A sum of squares for eight Majorana fermions with eight couplings

The γᵢ are Hermitian, with γᵢγⱼ + γⱼγᵢ = 2δᵢⱼ, and act on 16 states, of both fermion parities. A string is a Hermitian product such as iγ₁γ₂, and squares to 1. Enclose the lowest eigenvalue E₀ of
  (a) H = iγ₁γ₇ − iγ₂γ₃ + 2iγ₃γ₈ − 3γ₂γ₃γ₆γ₈ + γ₂γ₄γ₆γ₇ + γ₂γ₄γ₇γ₈ + γ₃γ₄γ₇γ₈ + 2γ₄γ₅γ₆γ₈
  (b) H = −2iγ₁γ₇ − 2iγ₂γ₃ − iγ₃γ₈ + 3γ₂γ₃γ₆γ₈ − 3γ₂γ₄γ₆γ₇ − γ₂γ₄γ₇γ₈ + 3γ₃γ₄γ₇γ₈ − 2γ₄γ₅γ₆γ₈

Bounds are rounded outwards (lower ones down, upper ones up). Unless stated otherwise, percentages come from the rounded numbers as printed.

(a) Giving each term its own lowest eigenvalue, E₀ ≥ −12. The aim is to write the energy as a constant plus squares A†A, whose means cannot be negative. Take
  A₁ = 5 + 10iγ₃γ₈ − 8iγ₃γ₄γ₅γ₆
    A₁†A₁ = 189 + 100iγ₃γ₈ + 160γ₄γ₅γ₆γ₈
  A₂ = γ₂γ₄γ₇γ₈ + γ₂γ₃ + γ₆γ₈ − γ₃γ₄γ₆γ₇
    A₂†A₂ = 4 + 4γ₃γ₄γ₇γ₈ + 4γ₂γ₄γ₆γ₇ − 4γ₂γ₃γ₆γ₈
  A₃ = 5γ₃γ₄γ₇γ₈ − 2γ₂γ₃ − 3iγ₄γ₇ + 4iγ₂γ₄γ₇γ₈
    A₃†A₃ = 54 + 20γ₂γ₄γ₇γ₈ + 30iγ₃γ₈ − 40iγ₂γ₃
  A₄ = 2 + 2iγ₁γ₇ + γ₂γ₄γ₇γ₈
    A₄² = 9 + 8iγ₁γ₇ + 4γ₂γ₄γ₇γ₈
Let W = A₁†A₁ + 20A₂†A₂ + 2A₃†A₃ + 10A₄², and compare it with the energy term by term:
operator | coefficient in W | in 80H
iγ₁γ₇ | 10·8 = 80 | 80
iγ₂γ₃ | 2·(−40) = −80 | −80
iγ₃γ₈ | 100 + 2·30 = 160 | 160
γ₂γ₃γ₆γ₈ | 20·(−4) = −80 | −240
γ₂γ₄γ₆γ₇ | 20·4 = 80 | 80
γ₂γ₄γ₇γ₈ | 2·20 + 10·4 = 80 | 80
γ₃γ₄γ₇γ₈ | 20·4 = 80 | 80
γ₄γ₅γ₆γ₈ | 160 | 160
1 | 189 + 20·4 + 2·54 + 10·9 = 467 | 0
So 80H = W − 467 − 160γ₂γ₃γ₆γ₈. As ⟨W⟩ ≥ 0 and no string's mean exceeds 1 in size, E₀ ≥ (−467 − 160)/80 = −7.8375.

For an upper bound, start from the state with iγ₂γ₃ = 1, iγ₄γ₅ = iγ₁γ₇ = iγ₆γ₈ = −1. With c = cos θ and s = sin θ, U = exp(iθG/2) has U†PU = cP + i·sPG if P anticommutes with G. Apply U in turn for
  G = iγ₂γ₈, c₁ = 4/5, s₁ = 3/5
  G = γ₃γ₄γ₇γ₈, c₂ = 12/13, s₂ = −5/13
Only products of the fixed strings have nonzero means in the starting state, so ⟨iγ₁γ₇⟩ = −c₂ = −12/13, ⟨iγ₂γ₃⟩ = c₁c₂ = 48/65, ⟨iγ₃γ₈⟩ = −s₁ = −3/5, ⟨γ₂γ₃γ₆γ₈⟩ = 1, ⟨γ₂γ₄γ₆γ₇⟩ = ⟨γ₃γ₄γ₇γ₈⟩ = 0, ⟨γ₂γ₄γ₇γ₈⟩ = c₁s₂ = −4/13, ⟨γ₄γ₅γ₆γ₈⟩ = −c₁ = −4/5. This gives ⟨H⟩ = −12/13 − 48/65 + 2·(−3/5) − 3 − 4/13 + 2·(−4/5) = −101/13 ≤ −7.7692.

Hence −7.8375 ≤ E₀ ≤ −7.7692, a gap of 0.88% of the trial energy's depth below the spectrum's mean (at 0). Numerically (uncertified) E₀ ≈ −7.7992, so the lower bound has 56% of the slack. Of the unrounded lower bound's slack in the ground state, in shares rounded to add up, the squares in turn hold 28%, 0%, 13%, 59%, and the leftover terms 0%.

(b) Term by term, E₀ ≥ −17. Take
  A₁ = 2 − 9γ₂γ₄γ₇γ₈ − 6γ₂γ₃ + 6γ₆γ₈ − iγ₂γ₃γ₄γ₇ − 4iγ₁γ₂γ₄γ₈ + 4iγ₃γ₄γ₇γ₈
    A₁†A₁ = 190 − 36γ₂γ₄γ₇γ₈ − 72iγ₂γ₃ + 108γ₃γ₄γ₇γ₈ − 108γ₂γ₄γ₆γ₇ − 18iγ₃γ₈ − 72iγ₁γ₇ + 72γ₂γ₃γ₆γ₈ + 12iγ₄γ₇ − 12iγ₂γ₃γ₄γ₆γ₇γ₈ + 8γ₁γ₃γ₇γ₈ − 32γ₁γ₂γ₃γ₇
  A₂ = 3γ₂γ₃γ₆γ₈ − iγ₂γ₆ + 3γ₂γ₃γ₄γ₅
    A₂² = 19 − 6iγ₃γ₈ − 18γ₄γ₅γ₆γ₈
  A₃ = γ₂γ₃γ₄γ₇ − 4γ₁γ₂γ₄γ₈ − 4γ₃γ₄γ₇γ₈
    A₃² = 33 − 8γ₁γ₃γ₇γ₈ + 32γ₁γ₂γ₃γ₇
  A₄ = iγ₃γ₈ + iγ₃γ₄γ₅γ₆ + 3γ₃γ₅γ₆γ₇ + 3γ₂γ₅γ₇γ₈
    A₄†A₄ = 20 − 2γ₄γ₅γ₆γ₈ − 6iγ₄γ₇ + 6iγ₂γ₃γ₄γ₆γ₇γ₈ + 18γ₂γ₃γ₆γ₈
Let W = A₁†A₁ + 3A₂² + A₃² + 2A₄†A₄:
operator | in W | in 36H
iγ₁γ₇ | −72 | −72
iγ₂γ₃ | −72 | −72
iγ₃γ₈ | −18 + 3·(−6) = −36 | −36
γ₂γ₃γ₆γ₈ | 72 + 2·18 = 108 | 108
γ₂γ₄γ₆γ₇ | −108 | −108
γ₂γ₄γ₇γ₈ | −36 | −36
γ₃γ₄γ₇γ₈ | 108 | 108
γ₄γ₅γ₆γ₈ | 3·(−18) + 2·(−2) = −58 | −72
iγ₄γ₇ | 12 + 2·(−6) = 0 | 0
iγ₂γ₃γ₄γ₆γ₇γ₈ | −12 + 2·6 = 0 | 0
γ₁γ₃γ₇γ₈ | 8 − 8 = 0 | 0
γ₁γ₂γ₃γ₇ | −32 + 32 = 0 | 0
1 | 190 + 3·19 + 33 + 2·20 = 320 | 0
So 36H = W − 320 − 14γ₄γ₅γ₆γ₈. Thus E₀ ≥ (−320 − 14)/36 = −167/18 ≥ −9.2778.

For an upper bound, start from the state with iγ₂γ₃ = iγ₁γ₇ = iγ₆γ₈ = 1, iγ₄γ₅ = −1. Apply U in turn for
  G = iγ₂γ₈, c₁ = 24/25, s₁ = −7/25
  G = γ₁γ₂γ₄γ₈, c₂ = 24/25, s₂ = −7/25
Then ⟨iγ₁γ₇⟩ = c₂ = 24/25, ⟨iγ₂γ₃⟩ = c₁c₂ = 576/625, ⟨iγ₃γ₈⟩ = −s₁c₂ = 168/625, ⟨γ₂γ₃γ₆γ₈⟩ = −1, ⟨γ₂γ₄γ₆γ₇⟩ = ⟨γ₃γ₄γ₇γ₈⟩ = 0, ⟨γ₂γ₄γ₇γ₈⟩ = −s₂ = 7/25, ⟨γ₄γ₅γ₆γ₈⟩ = c₁ = 24/25. This gives ⟨H⟩ = −2·(24/25) − 2·(576/625) − 168/625 + 3·(−1) − 7/25 − 2·(24/25) = −9.232.

Hence −9.2778 ≤ E₀ ≤ −9.232, a gap of 0.50% of the trial energy's depth below the spectrum's mean (at 0). Numerically E₀ ≈ −9.2426, so the lower bound has 77% of the slack. The squares hold 33%, 24%, 2%, 9%, and the leftover terms 32%.